H₄³⁺ as two crossed pairs: a lower bound from the local energy of a combination of Slater functions

An electron moves around these fixed nuclei, with positions (x, y, z) in bohr:
  1: charge 1 at (1.4, 0, 1.68)
  2: charge 1 at (0, 1.4, −1.68)
  3: charge 1 at (0, −1.4, −1.68)
  4: charge 1 at (−1.4, 0, 1.68)
E is the ground-state energy. In atomic units, without the constant repulsion between the nuclei, H = −∇²/2 + V, where V is the sum over the nuclei of −(charge)/(distance from the nucleus). Write Δ for ∇².
A variational calculation with many Gaussians gives E ≈ −1.5543 (computed). The task is to prove a lower bound without a basis set.

Terms that are alike share a coefficient, and are written as sums:
  Σ is over all the nuclei
  Σ_K is over the pairs (1, 4) and (2, 3), 2.8 apart
  Σ_L is over the pairs (1, 2), (1, 3), (2, 4) and (3, 4), 3.9 apart
Inside a sum, a is the electron's distance from the first nucleus and b from the second. So |∇a| = 1 and Δa = 2/a, and c = ∇a·∇b is the cosine of the angle between the directions to the two nuclei. Also r² = x² + y² + z².

For a positive function P, which may have cusps but no kink across a surface, the local energy of φ = P is
  W = Hφ/φ = V − ΔP/(2P).
For any state ψ, integration by parts gives ⟨ψ|H − W|ψ⟩ = ∫|∇ψ − ψ∇φ/φ|²/2 ≥ 0, so E ≥ inf W (Barta's inequality). If P is a linear combination of fixed functions, W ≥ a given bound is one linear constraint on the coefficients for each point, so the best bound comes from linear programs, and needs no integrals. Only a few constraints are active. Adding a multiple of f to P changes W at the rate ((V − W)f − Δf/2)/P. The sum of these rates, weighted by the active constraints' Lagrange multipliers, is the rate at which the best bound starts to change, so it gives the coefficient's sign. The exception is an f that outgrows P far away, as a negative coefficient would then make P negative. Limits are for ε → 0⁺. Where W diverges, the constraint is that its leading coefficient is not negative, and the rates are those of that coefficient. The rates use the printed coefficients. Multipliers and optimized values are only computed. The multipliers add up to 1, apart from those where W diverges, and negligible ones are left out. “Proved” means that P > 0 and W ≥ the bound were verified for all configurations by interval arithmetic on boxes, with 1/r as a coordinate far away, and with each pole bounded through its coefficient. Proved bounds are rounded down, and the gaps and their percentages come from the bounds and E as printed.

Far away, W tends to −k²/2 if P falls off as exp(−kr), so the bound can only approach E if k ≤ √(−2E) ≈ 1.76. Start with equal orbitals on all the nuclei, P = Σ(exp(−1.5a)). At a nucleus, W has a pole with coefficient 1.5/P minus the charge. For one nucleus of each kind:
  nucleus 1: P ≈ 1.021, coefficient 0.469
No pole is negative, and E ≥ −2.27 is proved, which leaves a gap of 0.72 to the computed E. W is lowest at (0, 0, 0), 2.2 from nuclei 1, 2, 3 and 4, which is constraint (1).

Each new term comes from a scan of simple ones, with exponents and constants sized from the variational calculation. Every candidate in turn is added, with all the coefficients roughly optimized, and is set aside if that fails or makes them very large. One of the rest is picked by how close its bound comes to the computed E, with a penalty for a long formula. The other candidates shown are sampled afterwards, favouring those that gain, but leaving out any that beat it or nearly tie. Pairs of the candidates shown are tried too, though some may be skipped. A pair is kept only if it looks clearly better than those tried that include the term picked and have no tiny coefficient. The search also tries dropping a term that it added earlier. These tries are reported only when they are adopted.

Round 1. About 50 candidates are tried for a term βf, including these:
  f = Σ_K(ab exp(−a − b)), Δf = Σ_K((2a/b + 2b/a − 4a − 4b + 2c + 2ab − 2ac − 2bc + 2abc) exp(−a − b)).
  f = Σ_L(b exp(−1.5a) + a exp(−1.5b)), Δf = Σ_L((2/b − 3b/a + 2.25b − 3c) exp(−1.5a) + (2/a − 3a/b + 2.25a − 3c) exp(−1.5b)). It outgrows P far away, so β ≥ 0.
  f = Σ(a² exp(−1.5a)), Δf = Σ((6 − 9a + 2.25a²) exp(−1.5a)). It outgrows P far away, so β ≥ 0.
  f = Σ_K((a + b) exp(−0.75a − 0.75b)), Δf = Σ_K((2/a + 2/b − 6 − 1.5a/b − 1.5b/a + 1.125a + 1.125b − 3c + 1.125ac + 1.125bc) exp(−0.75a − 0.75b)). It outgrows P far away, so β ≥ 0.
With all the coefficients optimized again:
  f | rate at (1) | best β | bound
  Σ_K(ab exp(−a − b)) | 0.64 | 1.7 | −1.81
  Σ_L(b exp(−1.5a) + a exp(−1.5b)) | −2.7 | no gain (meaning under about 1% of what is left to gain)
  Σ(a² exp(−1.5a)) | 3.6 | 0.26 | −1.91
  Σ_K((a + b) exp(−0.75a − 0.75b)) | 1.4 | 1.7 | −1.75
Keep Σ_K((a + b) exp(−0.75a − 0.75b)), so that P = Σ(exp(−1.5a)) + β Σ_K((a + b) exp(−0.75a − 0.75b)).
With β = 1.7, E ≥ −1.754 is proved, which leaves a gap of 0.20.
At the optimum, the active constraints are:
  (1) (0, 0, 0), 2.2 from nuclei 1, 2, 3 and 4: multiplier 0.63
  (2) (0.9, 0, 1.5), 0.53 from nucleus 1: multiplier 0.37

Round 2. About 50 candidates are tried for a term γf, including these:
  f = Σ(exp(−4a)), Δf = Σ((16 − 8/a) exp(−4a)).
  f = Σ_L((a − b)² exp(−0.75a − 0.75b)), Δf = Σ_L((4(a − b)/a − 1.5(a − b)²/a − 4(a − b)/b − 1.5(a − b)²/b + 4(1 − c) + 1.125(1 + c)(a − b)²) exp(−0.75a − 0.75b)).
  f = Σ_L(ab exp(−a − b)), Δf = Σ_L((2a/b + 2b/a − 4a − 4b + 2c + 2ab − 2ac − 2bc + 2abc) exp(−a − b)).
  f = Σ_L(exp(−a − b)), Δf = Σ_L((−2/a − 2/b + 2 + 2c) exp(−a − b)).
  f = Σ_L(ab exp(−2a − 2b)), Δf = Σ_L((2a/b + 2b/a − 8a − 8b + 2c + 8ab − 4ac − 4bc + 8abc) exp(−2a − 2b)).
With all the coefficients optimized again:
  f | rates at (1), (2) | weighted sum | best γ | bound
  Σ(exp(−4a)) | −0.0056, −0.17 | −0.066 | no gain
  Σ_L((a − b)² exp(−0.75a − 0.75b)) | −0.67, 0.66 | −0.18 | −0.023 | −1.750
  Σ_L(ab exp(−a − b)) | 0.17, −0.14 | 0.055 | 0.14 | −1.747
  Σ_L(exp(−a − b)) | 0.030, 0.0089 | 0.022 | 3.2 | −1.721
  Σ_L(ab exp(−2a − 2b)) | 0.0024, −0.00033 | 0.0014 | 26 | −1.729
Keep Σ_L(exp(−a − b)), so that P = Σ(exp(−1.5a)) + β Σ_K((a + b) exp(−0.75a − 0.75b)) + γ Σ_L(exp(−a − b)).
With γ = 3 and β = 1.4, E ≥ −1.722 is proved, which leaves a gap of 0.17.
At the optimum, the active constraint is:
  (1) (0, 0.63, −1.55), 0.78 from nucleus 2: multiplier 1

Round 3. About 50 candidates are tried for a term δf, including these:
  f = Σ_K(exp(−0.75a − 0.75b)/(a + b)), Δf = Σ_K((−1.5/(a(a + b)) − 1.5/(b(a + b)) + 1.125(1 + c)/(a + b) − 2/(a(a + b)²) − 2/(b(a + b)²) + 3(1 + c)/(a + b)² + 4(1 + c)/(a + b)³) exp(−0.75a − 0.75b)).
  f = Σ(exp(−1.5a)/(2 + a)), Δf = Σ((−3/(a(2 + a)) + 2.25/(2 + a) − 2/(a(2 + a)²) + 3/(2 + a)² + 2/(2 + a)³) exp(−1.5a)).
  f = Σ_K(exp(−a − b)), Δf = Σ_K((−2/a − 2/b + 2 + 2c) exp(−a − b)).
  f = Σ(exp(−1.5a)/(5 + a)), Δf = Σ((−3/(a(5 + a)) + 2.25/(5 + a) − 2/(a(5 + a)²) + 3/(5 + a)² + 2/(5 + a)³) exp(−1.5a)).
With all the coefficients optimized again:
  f | rate at (1) | best δ | bound
  Σ_K(exp(−0.75a − 0.75b)/(a + b)) | 0.056 | 3.5 | −1.625
  Σ(exp(−1.5a)/(2 + a)) | −0.021 | −0.42 | −1.712
  Σ_K(exp(−a − b)) | 0.067 | 2.5 | −1.622
  Σ(exp(−1.5a)/(5 + a)) | −0.0031 | −2.1 | −1.712
Keep Σ_K(exp(−a − b)), so that P = Σ(exp(−1.5a)) + β Σ_K((a + b) exp(−0.75a − 0.75b)) + γ Σ_L(exp(−a − b)) + δ Σ_K(exp(−a − b)).
With δ = 2.5, γ = 8.2 and β = 1.5, E ≥ −1.624 is proved, which leaves a gap of 0.070.
At the optimum, the active constraints are:
  (1) (0, 0, 0.8), 1.7 from nuclei 1 and 4: multiplier 0.52
  (2) (0, 2.3, −1.2), 1.0 from nucleus 2: multiplier 0.41
  (3) (0, 1.2, −2), 0.38 from nucleus 2: multiplier 0.07

Round 4. So far k = 1.5. Try other values in P = Σ(exp(−ka)) + β Σ_K((a + b) exp(−0.5ka − 0.5kb)) + γ Σ_L(exp(−a − b)) + δ Σ_K(exp(−a − b)), optimizing the coefficients for each:
  k = 1.2: −1.659
  k = 1.4: −1.627
  k = 1.5: −1.622
  k = 1.6: −1.654
  k = 1.7: −1.703
So k stays at 1.5.

Round 5. About 45 candidates are tried for a term ηf, including these:
  f = Σ_L((a − b)² exp(−0.75a − 0.75b)).
  f = Σ_L(b exp(−1.5a) + a exp(−1.5b)).
  f = Σ_L((a + b) exp(−0.75a − 0.75b)), Δf = Σ_L((2/a + 2/b − 6 − 1.5a/b − 1.5b/a + 1.125a + 1.125b − 3c + 1.125ac + 1.125bc) exp(−0.75a − 0.75b)).
  f = Σ_K((a − b) exp(−1.5a) + (b − a) exp(−1.5b)), Δf = Σ_K((2/a − 2/b − 6 + 3b/a + 2.25a − 2.25b + 3c) exp(−1.5a) + (−2/a + 2/b − 6 + 3a/b − 2.25a + 2.25b + 3c) exp(−1.5b)).
  f = Σ_L(exp(−2a − 2b)), Δf = Σ_L((−4/a − 4/b + 8 + 8c) exp(−2a − 2b)).
  f = Σ_L(exp(−0.75a − 0.75b)), Δf = Σ_L((−1.5/a − 1.5/b + 1.125 + 1.125c) exp(−0.75a − 0.75b)).
  f = Σ_K(ab exp(−0.75a − 0.75b)), Δf = Σ_K((2a/b + 2b/a − 3a − 3b + 2c + 1.125ab − 1.5ac − 1.5bc + 1.125abc) exp(−0.75a − 0.75b)). It outgrows P far away, so η ≥ 0.
With all the coefficients optimized again:
  f | rates at (1), (2), (3) | weighted sum | best η | bound
  Σ_L((a − b)² exp(−0.75a − 0.75b)) | −0.25, 0.29, 0.35 | 0.013 | no gain
  Σ_L(b exp(−1.5a) + a exp(−1.5b)) | −0.828, 0.525, 3.35 | 0.019 | no gain
  Σ_L((a + b) exp(−0.75a − 0.75b)) | 0.048, 0.066, −0.28 | 0.032 | 0.36 | −1.619
  Σ_K((a − b) exp(−1.5a) + (b − a) exp(−1.5b)) | 0.32, −0.43, −0.92 | −0.074 | −0.037 | −1.621
  Σ_L(exp(−2a − 2b)) | −0.00022, −0.00038, −0.00046 | −0.00030 | −78 | −1.604
  Σ_L(exp(−0.75a − 0.75b)) | 0.014, 0.0046, −0.051 | 0.0056 | 6.8 | −1.608
  Σ_K(ab exp(−0.75a − 0.75b)) | 0.0342, 0.0269, −0.447 | −0.0025 | no gain
Keep Σ_L(exp(−2a − 2b)), so that P = Σ(exp(−1.5a)) + β Σ_K((a + b) exp(−0.75a − 0.75b)) + γ Σ_L(exp(−a − b)) + δ Σ_K(exp(−a − b)) + η Σ_L(exp(−2a − 2b)).
With η = −80, δ = 2.3, γ = 9.3 and β = 1.4, E ≥ −1.604 is proved, which leaves a gap of 0.050.

In all, P = Σ(exp(−1.5a)) + 1.4 Σ_K((a + b) exp(−0.75a − 0.75b)) + 9.3 Σ_L(exp(−a − b)) + 2.3 Σ_K(exp(−a − b)) − 80 Σ_L(exp(−2a − 2b))
gives E ≥ −1.604. The gap is 3.2% of the binding energy, −E.